Gap of an XYZ ferromagnet at its factorizing field on the checkerboard lattice

Spins ½ sit on the checkerboard lattice (each site has 4 axial bonds and 2 diagonal bonds). H sums a term h over the bonds: P + 3Q on axial bonds and 2P + 6Q on diagonal bonds, where P projects on |↑↑⟩ − 2|↓↓⟩ and Q on the singlet. Bound the least nonzero level Δ in the limit of large tori.

All bounds are rounded outwards (lower ones down, upper ones up). The percentage width comes from the printed bounds.

In Pauli matrices, h = 1 − (19/20)XX′ − (11/20)YY′ − (1/2)ZZ′ − (3/20)(Z + Z′) on axial bonds and h = 2 − (19/10)XX′ − (11/10)YY′ − ZZ′ − (3/10)(Z + Z′) on diagonal bonds. The two uniform products of |↑⟩ ± (√2/2)|↓⟩ have zero energy, and overlap by 1/3 per site.

Upper bounds. Call one ground state's spin 0 and the orthogonal spin 1. Then h on axial bonds gives 01 the energy 19/10 and 11 the energy 1/5, with amplitude −11/10 for 01 ↔ 10 and −√2/5 for 01 ↔ 11; h on diagonal bonds gives 01 the energy 19/5 and 11 the energy 2/5, with amplitude −11/5 for 01 ↔ 10 and −2√2/5 for 01 ↔ 11. Waves of a few flips become orthogonal to both ground states on large tori. One flip spread evenly over all sites costs 4 × 4/5 + 2 × 8/5 = 32/5. The normalized uniform waves of one flip, two on axial bonds and two on diagonal bonds have the matrix [[32/5,−4/5,−4√2/5], [−4/5,112/5,−11√2/5], [−4√2/5,−11√2/5,116/5]], whose lowest level gives Δ ≤ 6.26. Bloch waves of all configurations within 1, 2 moves of one flip (8, 46 per cell, 0.03 s) give 6.26, 6.24, and 98.4% of the best one's weight is on single flips. Allowing up to 4 moves gains nothing in the first 3 digits.

Lower bounds come from H² ≥ γH. In H², products of disjoint bonds are ≥ 0, and adjacent ones obey {h,h′} ≥ −c(h + h′), with c set by the worse parity sector of three spins:
axial then axial, on ↓↑↑, ↑↓↑, ↑↑↓, ↓↓↓: h + h′ = [[17,−15,0,−4], [−15,30,−15,0], [0,−15,17,−4], [−4,0,−4,16]]/10, {h,h′} = [[60,−255,241,−92], [−255,450,−255,120], [241,−255,60,−92], [−92,120,−92,128]]/100, c = 181/170
axial then diagonal, on ↓↑↑, ↑↓↑, ↑↑↓, ↓↓↓: h + h′ = [[19,−15,0,−8], [−15,45,−30,0], [0,−30,32,−4], [−8,0,−4,24]]/10, {h,h′} = [[60,−255,241,−92], [−255,450,−255,120], [241,−255,60,−92], [−92,120,−92,128]]/50, c = 1.514 ≤ 1.514
diagonal then diagonal, on ↓↑↑, ↑↓↑, ↑↑↓, ↓↓↓: h + h′ = [[17,−15,0,−4], [−15,30,−15,0], [0,−15,17,−4], [−4,0,−4,16]]/5, {h,h′} = [[60,−255,241,−92], [−255,450,−255,120], [241,−255,60,−92], [−92,120,−92,128]]/25, c = 181/85
Also h ≤ h² ≤ 3h on axial bonds and 2h ≤ h² ≤ 6h on diagonal bonds. So the weakest bonds, the diagonal ones, are left with γ = 2 − 8 × 1.514 − 2 × 181/85 ≈ −14, which proves nothing.

Knabe's argument squares the star of bonds at each site, which counts each adjacent pair once and each h² twice. The star of 6 has gap ≥ 1.309. Then the weakest bonds, the diagonal ones, are left with γ = 1.309 + 1.309 − 6 ≈ −3.4, which proves nothing.
The triangles of bonds have gap (77 − √1673)/20 ≥ 1.804. Square each instead, correct the count of h², and pay c for the adjacent pairs left over. Then the weakest bonds, the diagonal ones, are left with γ = 2 × 1.804 − 6 − 4 × 1.514 − 2 × 181/85 ≈ −13, which proves nothing.

A semidefinite program instead splits H² − γH, sharing out its nearby products and each P and Q among clusters so that every cluster's operator is ≥ 0:
clusters added | shapes so far | unknown weights | Δ ≥ | seconds
three connected sites | 5 | 14 | fails (≈ −0.72) | 0.03
a site with its neighbours and all their mutual bonds | 6 | 44 | 3.51 | 0.3
loops of 3, 4 and 8 sites | 8 | 58 | 4.53 | 1
all connected sets of 4 | 23 | 198 | 4.53 | 1
all connected sets of 5 | 78 | 1101 | 5.46 | 6
Without the products of disjoint bonds, the last row would give 2.22.

So 5.46 ≤ Δ ≤ 6.24, a width of 13% of the upper bound.